A particle in a polyiamond of 40 triangles

·· ·· ·· ▲A ·· ·· ·· ·· ··
·· ·· ▲B ▼C ▲D ▼E ▲F ▼G ··
▼H ▲I ▼J ▲K ▼L ▲M ▼N ▲O ··
▲P ▼Q ▲R ▼S ▲T ▼U ▲V ▼W ▲X
▼Y ▲Z ▼a ▲b ▼c ▲d ▼e ▲f ▼g
·· ▼h ▲i ▼j ▲k ▼l ▲m ▼n ··

These equilateral triangles of side 1 are joined along their common edges. Bound the lowest eigenvalue λ₁ of the continuum −∇² with hard walls. Where is the particle?

Bounds are rounded outwards (lower ones down, upper ones up), and the tabulated levels μ are rounded down. Gaps come from the printed bounds.

The area is 10√3, so Faber–Krahn gives λ₁ ≥ 1.048. Along the three lattice directions, chord lengths ℓ are at most (5, 5, 5) in S, T, U and c; (5, 5, 4) in K, L, M, R, V, a, b, d and e; (5, 4, 4) in J, N, Q, W, j and l. Each chord costs at least π²/ℓ², |∇ψ|² is 2/3 of the three squared derivatives' sum, and no triangle, listed or not, has a smaller Σ1/ℓ² than the first, so λ₁ ≥ (2π²/3)(1/25 + 1/25 + 1/25) ≥ 0.7895.

Crouzeix–Raviart functions are linear on each triangle and match only at edge midpoints. Their lowest level μ obeys μu = 16u − 4s, where s sums u over the other edges of an edge's two triangles. By Collatz–Wielandt, the largest s/u for any positive u on the 51 inner edges bounds μ from below:

edge | u | s | s/u ≤
AC | 16 | 24 + 35 = 59 | 3.688
BC | 24 | 16 + 37 + 35 = 88 | 3.667
BJ | 37 | 24 + 47 + 67 = 138 | 3.730
CD | 35 | 16 + 24 + 32 + 59 = 131 | 3.743
DE | 32 | 35 + 59 + 23 = 117 | 3.657
DL | 59 | 35 + 32 + 78 + 76 = 221 | 3.746
EF | 23 | 32 + 17 + 37 = 86 | 3.740
FG | 17 | 23 + 37 = 60 | 3.530
FN | 37 | 23 + 17 + 62 + 35 = 137 | 3.703
HI | 25 | 47 + 46 = 93 | 3.720
IJ | 47 | 37 + 25 + 46 + 67 = 175 | 3.724
IQ | 46 | 25 + 47 + 34 + 64 = 170 | 3.696
JK | 67 | 37 + 47 + 78 + 88 = 250 | 3.732
KL | 78 | 59 + 67 + 88 + 76 = 290 | 3.718
KS | 88 | 67 + 78 + 86 + 97 = 328 | 3.728
LM | 76 | 59 + 78 + 62 + 84 = 283 | 3.724
MN | 62 | 37 + 76 + 84 + 35 = 232 | 3.742
MU | 84 | 76 + 62 + 95 + 81 = 314 | 3.739
NO | 35 | 37 + 62 + 32 = 131 | 3.743
OW | 32 | 35 + 56 + 28 = 119 | 3.719
PQ | 34 | 46 + 16 + 64 = 126 | 3.706
PY | 16 | 34 + 25 = 59 | 3.688
QR | 64 | 46 + 34 + 86 + 73 = 239 | 3.735
RS | 86 | 88 + 64 + 73 + 97 = 322 | 3.745
Ra | 73 | 64 + 86 + 52 + 70 = 272 | 3.727
ST | 97 | 88 + 86 + 95 + 94 = 363 | 3.743
TU | 95 | 84 + 97 + 94 + 81 = 356 | 3.748
Tc | 94 | 97 + 95 + 80 + 79 = 351 | 3.735
UV | 81 | 84 + 95 + 56 + 68 = 303 | 3.741
VW | 56 | 32 + 81 + 68 + 28 = 209 | 3.733
Ve | 68 | 81 + 56 + 67 + 49 = 253 | 3.721
WX | 28 | 32 + 56 + 14 = 102 | 3.643
Xg | 14 | 28 + 23 = 51 | 3.643
YZ | 25 | 16 + 52 + 25 = 93 | 3.720
Za | 52 | 73 + 25 + 25 + 70 = 193 | 3.712
Zh | 25 | 25 + 52 + 14 = 91 | 3.640
ab | 70 | 73 + 52 + 80 + 56 = 261 | 3.729
bc | 80 | 94 + 70 + 56 + 79 = 299 | 3.738
bj | 56 | 70 + 80 + 27 + 31 = 208 | 3.715
cd | 79 | 94 + 80 + 67 + 55 = 296 | 3.747
de | 67 | 68 + 79 + 55 + 49 = 251 | 3.747
dl | 55 | 79 + 67 + 31 + 27 = 204 | 3.710
ef | 49 | 68 + 67 + 23 + 23 = 181 | 3.694
fg | 23 | 14 + 49 + 23 = 86 | 3.740
fn | 23 | 49 + 23 + 14 = 86 | 3.740
hi | 14 | 25 + 27 = 52 | 3.715
ij | 27 | 56 + 14 + 31 = 101 | 3.741
jk | 31 | 56 + 27 + 31 = 114 | 3.678
kl | 31 | 55 + 31 + 27 = 113 | 3.646
lm | 27 | 55 + 31 + 14 = 100 | 3.704
mn | 14 | 23 + 27 = 50 | 3.572

So μ ≥ 16 − 4×356/95 = 96/95, from TU. Liu's bound 1/λ₁ ≤ 1/μ + (0.1893h)² allows for what such functions miss on triangles of side h. With h = 1 it gives λ₁ ≥ 0.9752. From above, take a continuous piecewise linear ψ with these values on the lattice with h = 1/2, where dots lie on the wall:

                 ·
               ·   ·
             ·   2   ·   ·   ·   ·   ·
           ·   4   5   5   4   2   ·
 ·   ·   ·   6   9  10   9   6   ·
   ·   3   7  12  14  14  11   6   ·
     ·   7  13  16  18  16  12   6   ·
   ·   6  12  16  19  19  16  11   5   ·
 ·   3   9  14  18  19  17  14   9   3   ·
   ·   5  10  14  16  16  14  10   5   ·
     ·   5   9  11  12  11   9   5   ·
       ·   3   5   6   6   5   3   ·
         ·   ·   ·   ·   ·   ·   ·

With Σψ² = 7407 and Σψψ′ = 20634 over neighbouring pairs, λ₁ ≤ 32(22221 − 20634)/(22221 + 20634) ≤ 1.186. On finer meshes, the same two methods give:

h | edges | μ | lower | upper | gap/upper | time
1/2 | 222 | 1.1234 | 1.112 | 1.176 | 5.4% | 10 ms
1/4 | 924 | 1.136 | 1.133 | 1.153 | 1.7% | 20 ms
1/8 | 3768 | 1.14069 | 1.1399 | 1.1458 | 0.51% | 90 ms
1/16 | 15216 | 1.1420 | 1.1418 | 1.1437 | 0.17% | 1.3 s (also bounding λ₂ to λ₅)

Given λ₂ ≥ 2.82 from the last mesh, Lehmann–Goerisch with 2393 quartic functions narrows this to 1.1427798 ≤ λ₁ ≤ 1.1427840.

From the largest down, the probabilities in the best trial state, and in brackets those of the Crouzeix–Raviart eigenvector at h = 1 (both uncertified), are T 9.6% (9.2%), S 8.1% (8.2%), U 7.9% (7.7%), c 7.6% (7.2%), K 5.7% (6.0%), M 5.4% (5.6%), R 5.4% (5.5%), V 5.1% (4.7%), b 5.0% (4.7%), d 4.9% (4.5%), L 4.8% (5.0%), a 4.3% (4.2%) and the other 28 together 26.2% (27.5%).